Lower bounds from spin-reflection positivity for an open chain of 10 sites in the attractive Hubbard model

The 10 sites have one orbital each, and the nine bonds are 1–2–…–10. The Hamiltonian is H = −t Σ hᵢⱼ + U Σ nᵢ↑nᵢ↓, where hᵢⱼ = Σσ (c†ᵢσ cⱼσ + h.c.) hops along a bond. Here t = 1 and U = −1, so energies are in units of t.

E(N) is the lowest energy of this finite lattice model with N electrons. We certify E(6) and its even neighbours.

Bounds are rounded outwards (lower ones down, upper ones up), unless marked ≈. Differences and percentages come from the printed numbers, and errors marked < are rounded up.

Every multiplet of 6 electrons has a state with three of each spin. Its amplitudes form a 120×120 matrix W, indexed by the up and down occupations a and b. H acts as L(W) = TW + WT + D∘W, where T is the one-body operator for three spinless fermions, ∘ multiplies entries and D(a, b) = −a·b. So D is minus a Gram matrix.

Replacing a Hermitian W by |W| can't raise that term and changes no other, so some lowest state has W₀ ⪰ 0 (Lieb). If W ≻ 0 and L(W) ⪰ eW, then E(6) tr(W₀W) = tr(W₀L(W)) ≥ e tr(W₀W). This matrix form of Barta's bound needs only 120×120 factorizations for 14,400 amplitudes. The one-electron levels are ±1.9190, ±1.6825, ±1.3097, ±0.8308 and ±0.2846. W = 1 has L(W) = 2T − 3, so the lowest three give e ≈ 2×(−4.9112) − 3 = −12.8224. The best determinant found gives −10.79181 and a converged Lanczos vector −10.93098. Errors below are measured from the latter, as shares of the correlation energy between the two, 0.13917.

The matrix exp(−βT) is a number-projected BCS state, and multiplying its entries by exp(−gD), a Gutzwiller factor, keeps it positive. With tr W² = 1 and δ = 10⁻⁷ added to the diagonal, the largest e and the Rayleigh quotient bracket E(6) (a dash is below −100):

β | g = 0 | g = 0.05 | g = 0.1 | g = 0.2 | g = 0.3
0.3 | [−11.82, −7.2] | [−11.86, −7.0] | [−11.89, −6.9] | [−12.0, −6.6] | [−12.1, −6.3]
0.5 | [−11.48, −8.8] | [−11.52, −8.7] | [−11.55, −8.5] | [−11.62, −8.2] | [−11.69, −7.9]
0.7 | [−11.27, −9.7] | [−11.31, −9.6] | [−11.34, −9.5] | [−11.41, −9.2] | [−11.48, −8.9]
1.5 | [–, −10.63] | [−33, −10.65] | [−16.0, −10.66] | [−11.09, −10.61] | [−11.15, −10.50]
3 | [–, −10.79] | [−51, −10.840] | [−25, −10.874] | [−16.4, −10.895] | [−15.3, −10.853]
10 | [–, −10.77] | [–, −10.83] | [−80, −10.868] | [−50, −10.901] | [−37, −10.874]

The best lower bound here, at β = 1.5 and g = 0.2, errs by 114%, and the best upper bound, at β = 10 and g = 0.2, by 22%. The latter state's own lower bound is worse than that of W = 1. Lanczos vectors grown from W = 1 needn't be positive, so δ is tuned for their lower bounds.

steps | least eigenvalue of W | δ | E(6) ≥ | error | E(6) ≤ | error
4 | −0.04 | 0.1 | −11.52 | 423% | −9.662 | 912%
8 | −0.02 | 0.1 | −11.15 | 157% | −10.829 | 73%
12 | −0.002 | 0.1 | −11.28 | 251% | −10.9257 | 3.8%
16 | −4×10⁻⁴ | 0.003 | −11.007 | 55% | −10.93084 | 0.10%
24 | −3×10⁻⁶ | 3×10⁻⁴ | −10.9341 | 2.2% | −10.93098 | <0.008%

After 61 Lanczos steps, W's eigenvalues begin 0.976, 0.126, 0.095, 0.079 and 0.066. With δ = 10⁻⁷ it proves −10.93100 ≤ E(6) ≤ −10.93098, in 0.07 s. Other sectors go the same way.

N | size of W | free electrons | E(N) ≥ | E(N) ≤ | E(N) − E(N − 2)
2 | 10 | −3.8380 | −4.0424 | −4.0423 | –
4 | 45 | −7.2030 | −7.7720 | −7.7719 | [−3.7297, −3.7295]
6 | 120 | −9.8224 | −10.9310 | −10.9309 | [−3.1591, −3.1589]
8 | 210 | −11.4840 | −13.3083 | −13.3082 | [−2.3774, −2.3772]
10 | 252 | −12.0532 | −14.7663 | −14.7662 | [−1.4581, −1.4579]

So at N = 6 the next pair costs 0.7815 to 0.7819 more than the last, against 0.9578 for free electrons.